Bounds on the magnetization curve of the spin-1 Heisenberg antiferromagnet on the J₁–J₂ kagome lattice, J = (1, 1/2)

Spins 1 sit on the infinite J₁–J₂ kagome lattice. Its 2D cell has three sites (A1 to A3), and A2(1,−1) is A2 shifted by (1,−1) cells. Each cell's twelve bonds form two symmetry classes:
class 1, J₁ = 1: A1–A2, A1–A2(1,−1), A1–A3, A1–A3(0,−1), A2–A3, A2–A3(−1,0) (first neighbours, making a connected net)
class 2, J₂ = 1/2: A1–A2(1,0), A1–A2(0,−1), A1–A3(−1,0), A1–A3(1,−1), A2–A3(0,−1), A2–A3(−1,1) (second neighbours, making separate nets)
H = Σ J Sᵢ·Sⱼ − h Σ Sᶻᵢ counts each bond once, with ħ = 1. Bound the ground-state energy per site e at every h ≥ 0, and the field h* at which all spins become polarized.

Decimal bounds and ranges are rounded outwards (lower ends down, upper ends up). Gaps come from the rounded bounds.

Let c₁, c₂ be the mean of ⟨S·S⟩ over each class, and m that of ⟨Sᶻ⟩. Then e = 2c₁ + c₂ − hm. A piece with total spin T has Tᶻ ≤ T, so any rising line under its levels, plotted against T, is an operator inequality in Tᶻ. Averaged over the piece's symmetry copies, it holds for these means in any state. S₁, S₂, … are a piece's spins as listed, and a sum of spins shares its letter with its quantum number.

The bond A1–A2 has levels −2, −1, 1 at T = 0, 1, 2, so c₁ ≥ max[−2, 2m − 2, 4m − 3].
The bond A1–A2(1,0) likewise gives c₂ ≥ max[−2, 2m − 2, 4m − 3].
(a) On the triangle {A1, A3, A2(1,0)}, T = S₁+S₂+S₃ gives S₁·S₂ + S₁·S₃ + S₂·S₃ = (1/2)T(T+1) − 3. Its lowest level for each T is −3, −2, 0, 3 at T = 0, 1, 2, 3, and Tᶻ averages to 3m. So
  2c₁ + c₂ ≥ max[−3, 3m − 3, 6m − 4, 9m − 6].

Minimizing e under these, with c₁ ≤ 1, c₂ ≤ 1 and |m| ≤ 1, gives a broken line:
h | optimal c₁, c₂ | optimal m | e ≥
0 to 3 | −1/2, −2 | 0 | −3
3 to 6 | −1/3, −4/3 | 1/3 | −2 − (1/3)h
6 to 9 | 1/6, −1/3 | 2/3 | −(2/3)h
above 9 | 1, 1 | 1 | 3 − h
As e is concave in h, and its slope is at least −1, only the corners need proof, each by a positive combination of the inequalities:
  h = 0: e = (2c₁ + c₂) ≥ −3
  h = 3: e = (2c₁ + c₂ − 3m) ≥ −3
  h = 6: e = (2c₁ + c₂ − 6m) ≥ −4
  h = 9: e = (2c₁ + c₂ − 9m) ≥ −6

Trial states give upper bounds. In the cone state the spins have azimuth 0° at A1, 120° at A2, 240° at A3 in every cell, and one polar angle θ. So e ≤ −(3/2) sin²θ + 3 cos²θ − h cos θ, which is least at cos θ = (1/9)h, up to 1.
State 1 has all spins up: c₁ = 1, c₂ = 1 and m = 1, so e ≤ 3 − h.

The pieces are added one at a time below. Gaps are relative to 1.500, the size of the trial energy at h = 0. The last column is what the inequalities allow once e is at most the trial energy, before that is rounded.
h | e ≥ from bonds | with (a) | e ≤ | gap | m over its saturated value
0 | −6.000 | −3.000 | −1.500 (cone) | 100% | ≤ 0.42
2 | −6.000 | −3.000 | −1.722 (cone) | 85% | ≤ 0.57
4 | −6.000 | −3.334 | −2.388 (cone) | 63% | ≤ 0.73
6 | −6.000 | −4.000 | −3.500 (cone) | 33% | 0.16 to 0.84
8 | −7.000 | −5.334 | −5.055 (cone) | 19% | 0.52 to 0.95

Above h = 9 the lower bound equals the polarized state's energy, so h* ≤ 9. The cone is lower than that state up to h = 9. So h* = 9 exactly.